Two unequal rooms joined by three doors

The hard box 0 < x < 12, 0 < y < 8 has a thin hard wall at x = 10, open for 0 < y < 1, 2 < y < 5 and 7 < y < 8. Bound the lowest levels of the continuum −∇².

Bounds, including those on the lowest level's shift, are rounded outwards (lower ones down, upper ones up). Gaps, percentages and the shift come from the printed numbers.

Without the wall, the first levels are 13π²/576 = 0.2228 and 25π²/576 = 0.4284. With the doors shut, the first is 41π²/1600 = 0.2529086. At energy E, the mode sin qy with q = mπ/8 has κ = √(q² − E), and with unit value at the wall and zero at both ends, its slope drops there by D = κ(coth 10κ + coth 2κ).

Weinstein's method lowers the levels by relaxing ψ = 0 on the wall to the single condition ∫gψ dy = 0. Take g = 3 on (1, 1.25), 3 on (1.25, 1.75), 10 on (1.75, 2), 12 on (5, 5.25), 3 on (5.25, 6.75) and 2 on (6.75, 7), so that G = ∫g sin qy dy = [3 cos(q) + 7 cos(7q/4) − 10 cos(2q) + 12 cos(5q) − 9 cos(21q/4) − cos(27q/4) − 2 cos(7q)]/q. At E = 0.243:

m | κ | D | G | G²/D ≤
1 | 0.297972i | −1.3853 | 8.8915 | −57.06
2 | 0.6114 | 1.339 | −2.5057 | 4.69
3 | 1.070 | 2.170 | 6.716 | 20.79
4 | 1.49144 | 2.9906 | 4.6853 | 7.35
5 | 1.9006 | 3.803 | −3.917 | 4.04
6 | 2.3041 | 4.609 | −1.679 | 0.62
7 | 2.7043 | 5.409 | −1.730 | 0.56
8 | 3.1027 | 6.205 | −3.495 | 1.97
9 | 3.4997 | 6.999 | −2.556 | 0.94
10 | 3.896 | 7.792 | 3.860 | 1.92

The later terms add at most 6.20, for a total of at most −7.98. A negative total means that the constraint removes the one level below E, so λ₁ ≥ 0.243. From above, let ψ solve −∇²ψ = Eψ in each room. Across the doors it is piecewise linear, with 0 at the ends and 1 at 0.5, 4 at 2.5, 6 at 3.5, 5 at 4.5 and 0 at 7.5. Its transform is F = [4 sin(q/2) − 2 sin(q) − 8 sin(2q) + 6 sin(5q/2) + 3 sin(7q/2) + 9 sin(9q/2) − 10 sin(5q)]/q². At E = 0.246:

m | κ | D | F | F²D ≤
1 | 0.3029644i | −2.2577 | 12.1753 | −334.6
2 | 0.6090 | 1.335 | 3.947 | 20.8
3 | 1.0686 | 2.1674 | −7.3943 | 118.6
4 | 1.49044 | 2.989 | −3.717 | 41.3
5 | 1.900 | 3.802 | 3.046 | 35.3
6 | 2.3034 | 4.607 | 1.714 | 13.6
7 | 2.704 | 5.408 | 0.075 | 0.1
8 | 3.102 | 6.204 | 1.621 | 16.4
9 | 3.4993 | 6.999 | 0.742 | 3.9
10 | 3.8955 | 7.791 | −1.154 | 10.4

The later terms add at most 29.4, for a total of at most −44.8. This has the sign of ∫|∇ψ|² − Eψ², so λ₁ ≤ 0.246. With several functions of each kind the sums become matrices, whose negative eigenvalues count the levels. The first row below starts afresh, with a constant g on each piece of wall and a single hat function in each door, and later rows subdivide these, most finely near the wall's tips.

functions g, ψ | λ₁ | λ₂ | λ₃ | λ₄ | λ₁'s gap/shift | time
2, 3 | 0.2423 to 0.2467 | 0.499 to 0.521 | 0.7121 to 0.7144 | 0.885 to 0.950 | 52% | 0.1 s
10, 9 | 0.24406 to 0.24477 | 0.5081 to 0.5116 | 0.7125 to 0.7130 | 0.913 to 0.924 | 8.3% | 0.1 s
18, 21 | 0.24430 to 0.24449 | 0.5093 to 0.5102 | 0.7126 to 0.7128 | 0.9167 to 0.9194 | 2.2% | 0.2 s
38, 47 | 0.244377 to 0.244393 | 0.5096 to 0.5098 | 0.7126 to 0.7127 | 0.9178 to 0.9181 | 0.19% | 0.5 s

The shift of λ₁ from the shut room is 0.008515 to 0.008532, and the table divides by the first. That is 28% of what removing the wall would give, with 63% of it open.